Proving the ground-state spin of a complete bipartite graph of 2 and 5 sites as a site energy varies

The seven sites have one orbital each, and the 10 bonds are 2–3, 1–3, 1–4, 1–5, 1–6, 1–7, 2–4, 2–5, 2–6 and 2–7. The Hamiltonian is H = −t Σ hᵢⱼ + U Σ nᵢ↑nᵢ↓, where hᵢⱼ = Σσ (c†ᵢσ cⱼσ + h.c.) hops along a bond. Here t = 1 and U = 12, so energies are in units of t.

Let H(λ) be this Hamiltonian with the energy of sites 3, 4 and 5 raised by λ. E(S) is the finite model's lowest energy with four electrons and total spin S. Which spin is lowest at each point of 0 ≤ λ ≤ 4?

Lower bounds are rounded down (after a tiny safety margin that can shift even round values), intervals where the spin is proved are rounded inwards, and those that contain a crossing outwards. Percentages come from the printed intervals.

Values on a grid prove nothing in between, but each E is a minimum of functions linear in λ, and so is concave. It therefore lies above the chord through any two lower bounds, between their points, and below the straight line ⟨H(λ)⟩ of any one trial state, whose slope is that state's occupation of the shifted sites. The lower bounds below come from verified Cholesky factorizations (the numbers of multiplets are 196 for S = 0 and 210 for S = 1; 0.5 s in all), and the lines from the lowest state at each point, rounded upwards.

λ | E(0) ≥ | line above E(0) | E(1) ≥ | line above E(1) | other spins ≥
0 | −4.9602 | −4.9601 + 1.8937λ | −4.8583 | −4.8582 + 1.9534λ | −3.1623
0.5 | −4.3109 | −4.9202 + 1.2189λ | −4.2697 | −4.8282 + 1.1172λ | −2.8259
0.8 | −3.9601 | −4.8555 + 1.1194λ | −3.9458 | −4.7796 + 1.0425λ | −2.6380
1 | −3.7429 | −4.7953 + 1.0526λ | −3.7423 | −4.7338 + 0.9916λ | −2.5189
1.2 | −3.5391 | −4.7223 + 0.9862λ | −3.5492 | −4.6772 + 0.9401λ | −2.4048
1.5 | −3.2579 | −4.5912 + 0.889λ | −3.2788 | −4.5722 + 0.8624λ | −2.2433
2 | −2.8519 | −4.3278 + 0.738λ | −2.8798 | −4.3487 + 0.7346λ | −2.0001
2.5 | −2.5168 | −4.0315 + 0.606λ | −2.5430 | −4.079 + 0.6145λ | −1.7882
2.8 | −2.4179 | −3.2594 + 0.3006λ | −2.3687 | −3.9046 + 0.5486λ | −1.6753
4 | −2.1210 | −2.9325 + 0.203λ | −1.9008 | −2.8031 + 0.2256λ | −1.3151

The lines above E(0) from λ = 2.8 and 4 meet at λ ≈ 3.3494, at a height of −2.2526. The nearest rival chord, under E(1), is at −2.1545 there and clears both ends too, so S = 0 on that whole interval. Between λ = 2.8 and 2.5, the chord under E(1) minus the line −3.2594 + 0.3006λ above E(0) goes from 0.04902 to −0.0351, which gives S = 0 from 2.8 down to 2.626. Between λ = 2.5 and 2.8, the chord under E(0) minus the line −4.079 + 0.6145λ above E(1) goes from 0.02595 to −0.0595, which gives S = 1 from 2.5 up to 2.591. The points were chosen one at a time, each near the middle of a long stretch that was still open. Using every interval's chords and the lines from its two ends, they decide this much:

point added | proved | share of the range left open
0 and 4 | S = 0 on (0, 0.08) and (3.6, 4) | 88%
2 | S = 0 on (0, 0.11) and (3.24, 4); S = 1 on (1.92, 2.07) | 75%
1 | S = 0 on (0, 0.13), (0.994, 1.002) and (3.234, 4); S = 1 on (1.824, 2.074) | 71%
2.5 | S = 0 on (0, 0.13), (0.994, 1.002) and (3.025, 4); S = 1 on (1.824, 2.574) | 53%
0.5 | S = 0 on (0, 0.75), (0.819, 1.002) and (3.025, 4); S = 1 on (1.824, 2.574) | 34%
1.5 | S = 0 on (0, 0.75), (0.819, 1.003) and (3.025, 4); S = 1 on (1.308, 2.574) | 21%
2.8 | S = 0 on (0, 0.75), (0.819, 1.003) and (2.626, 4); S = 1 on (1.308, 2.591) | 10%
1.2 | S = 0 on (0, 0.75), (0.819, 1.004) and (2.626, 4); S = 1 on (1.026, 2.591) | 3.2%
0.8 | S = 0 on (0, 1.004) and (2.626, 4); S = 1 on (1.026, 2.591) | 1.4%

The singlet and the triplet cross somewhere in 1.004 ≤ λ ≤ 1.026. At λ = 1 their lines' slopes are 1.0526 and 0.9916, so raising λ favours the triplet. The triplet and the singlet cross somewhere in 2.591 ≤ λ ≤ 2.626. At λ = 2.5 their lines' slopes are 0.6145 and 0.606, so raising λ favours the singlet.